Confining the equilibrium size of ¹A₁ in two electrons on charges 1, 1, 1, 1 and 1/3 (centred tetrahedron)

Two electrons move in the continuum around fixed point charges: X(2), X(3), X(4) and X(5) form a regular tetrahedron, at a distance R from X(1) at its centre. In atomic units Ĥ = h₁ + h₂ + 1/r₁₂ + C/R, with h = −∇²/2 − 1/r_X(1) − 1/r_X(2) − 1/r_X(3) − 1/r_X(4) − (1/3)/r_X(5). Here C/R is the centres' exact repulsion, so C is (1/3)/1 + 3·1/1 + 3·(1/3)/1.633 + 3·1/1.633 ≈ 5.783. The point group is C3v, with X(1) at (0, 0, 0.15)R, X(2) at (0.47, 0.82, −0.18)R and X(5) at (0, 0, 1.15)R and the others placed by symmetry. E(R) is the lowest level in ¹A₁ (totally symmetric). Where is its minimum, with the shape held fixed?

Bounds are rounded outwards (lower ones down, upper ones up), C is rounded down in the bound for small R, and each chord's constant term comes from its rounded slope. Gaps and the percentage come from the printed numbers, and the gaps are rounded up.

At each size, h is replaced by certified lower bounds on its levels, and 1/r₁₂ by the smaller (Q r₁₂ Q)⁻¹ on a set Q of orbital pairs. That is Bazley's lower bound on E, and it also gives a ρ below the next level. A normalized ψ of K correlated Gaussians gives the upper bound λ, with residual r = (Ĥ − λ)ψ. For a shift c that makes Ĥ + c positive, (Ĥ − E)(Ĥ − ρ)/(Ĥ + c) ≥ 0. This weighted form of Temple's inequality puts E within the gap μ(ρ + c)/(ρ − λ) of λ, for a certified μ ≥ ⟨r|(Ĥ + c)⁻¹|r⟩, rounded up far enough to cover the rounding of λ. An uncertified scan with a small basis locates the well and guides the choice of sizes. At R = 2.62, where ρ = −0.405 and c = 3.293:

K | λ | weighted gap
8 | −0.8614 | 0.0135·2.888/0.4564 ≤ 0.0855
16 | −0.8665 | 0.00345·2.888/0.4615 ≤ 0.0216
32 | −0.86777 | 0.000594·2.888/0.46277 ≤ 0.00371
64 | −0.867992 | 8.07×10⁻⁵·2.888/0.462992 ≤ 0.000504
128 | −0.8680202 | 9.13×10⁻⁶·2.888/0.4630202 ≤ 0.0000570

The well's lowest upper bound is U = −0.8680202, at R = 2.62. Other sizes, each with its own c, can do with fewer Gaussians where they lie well above that:

R | Bazley | ρ | K | λ | weighted gap | best lower bound L | seconds
1.3 | −0.6158 | 0.496 | 16 | −0.57724 | 0.00267·3.948/1.07324 ≤ 0.00983 | −0.58707 | 12
2.2 | −0.8767 | −0.269 | 64 | −0.856770 | 6.93×10⁻⁵·3.003/0.587770 ≤ 0.000355 | −0.857125 | 27
2.5 | −0.8844 | −0.379 | 128 | −0.8672548 | 8.16×10⁻⁶·2.808/0.4882548 ≤ 0.0000470 | −0.8673018 | 73
2.58 | −0.8814 | −0.393 | 128 | −0.8679232 | 9.04×10⁻⁶·2.866/0.4749232 ≤ 0.0000546 | −0.8679778 | 79
2.62 | −0.8812 | −0.405 | 128 | −0.8680202 | 9.13×10⁻⁶·2.888/0.4630202 ≤ 0.0000570 | −0.8680772 | 73
2.68 | −0.8807 | −0.422 | 128 | −0.8679094 | 8.08×10⁻⁶·2.921/0.4459094 ≤ 0.0000530 | −0.8679624 | 74
2.77 | −0.8795 | −0.445 | 128 | −0.8672479 | 8.83×10⁻⁶·2.768/0.4222479 ≤ 0.0000579 | −0.8673058 | 78
3.05 | −0.8735 | −0.508 | 128 | −0.8625482 | 9.10×10⁻⁶·2.896/0.3545482 ≤ 0.0000744 | −0.8626226 | 72
3.8 | −0.8530 | −0.619 | 64 | −0.84385 | 8.77×10⁻⁵·2.96/0.22485 ≤ 0.00116 | −0.84501 | 28
4.6 | −0.8378 | −0.674 | 64 | −0.83128 | 8.83×10⁻⁵·2.969/0.15728 ≤ 0.00167 | −0.83295 | 34
4.9 | −0.8368 | −0.691 | 128 | −0.830269 | 8.45×10⁻⁶·3.029/0.139269 ≤ 0.000184 | −0.830453 | 79
5.2 | −0.8374 | −0.708 | 64 | −0.83112 | 7.39×10⁻⁵·3.08/0.12312 ≤ 0.00185 | −0.83297 | 32
6.8 | −0.8621 | −0.786 | 64 | −0.85397 | 3.46×10⁻⁵·3.264/0.06797 ≤ 0.00167 | −0.85564 | 21

Scaling lengths by R turns R²Ĥ into a kinetic energy plus R times a fixed potential, so R²E is concave and lies above its chords. Between sizes a and b, R²(E − U) is therefore at least its own chord less |U|(R − a)(b − R). Give each size with L > U the reach w = R√((L − U)/|U|), rounded down. By Cauchy–Schwarz, E stays above U between two sizes whose reaches add up to more than the step between them:

R | L − U | w | w + next w, against the step
1.3 | 0.2809502 | 0.739 | 0.985 > 0.9
2.2 | 0.0108952 | 0.246 | 0.3179 > 0.3
2.5 | 0.0007184 | 0.0719 | 0.0899 > 0.08
2.58 | 0.0000424 | 0.018 | —
2.62 | −0.0000570 | no reach | —
2.68 | 0.0000578 | 0.0218 | 0.1012 > 0.09
2.77 | 0.0007144 | 0.0794 | 0.3194 > 0.28
3.05 | 0.0053976 | 0.24 | 0.858 > 0.75
3.8 | 0.0230102 | 0.618 | 1.542 > 0.8
4.6 | 0.0350702 | 0.924 | 1.934 > 0.3
4.9 | 0.0375672 | 1.01 | 2.05 > 0.3
5.2 | 0.0350502 | 1.04 | 1.852 > 1.6
6.8 | 0.0123802 | 0.812 | —

For small R, uniting the centres and dropping the electrons' repulsion (1s², charge 13/3) gives E ≥ −169/9 + 5.7828/R, which is at least 0.49 up to R = 0.3. Its reach there is 0.375, and 1.114 > 1 joins it to R = 1.3. Over R ≤ 6.8, then, E is lowest between R = 2.58 and 2.68 (±1.9%), which proves a local minimum. The chords there, rounded down to R²E ≥ 5.9111924 − 4.5305426R and 6.0592861 − 4.5870669R, keep E above −0.868092 and −0.868138, so that minimum is in [−0.868138, −0.8680202]. E is at least −0.830453 at R = 4.9 and down to −0.85397 or less at 6.8, so a barrier separates the well from the latter size. Scaling a trial function of kinetic energy T from its own size a gives E(R) ≤ T(a/R)² + (λ − T)(a/R). That is weakest between R = 5.2 and 6.8, where T = 0.8617 and 0.9730, and keeps E below −0.820 all the way. So the barrier is between 0.0375672 and 0.048138 high. The minimum is at least 0.131862 above separated centres with one 1s electron on a charge 1 and one 1s electron on another charge 1 (−1/2 − 1/2 = −1). Bazley's bounds alone first exceed U at R = 1.3 and 3.8, going outwards.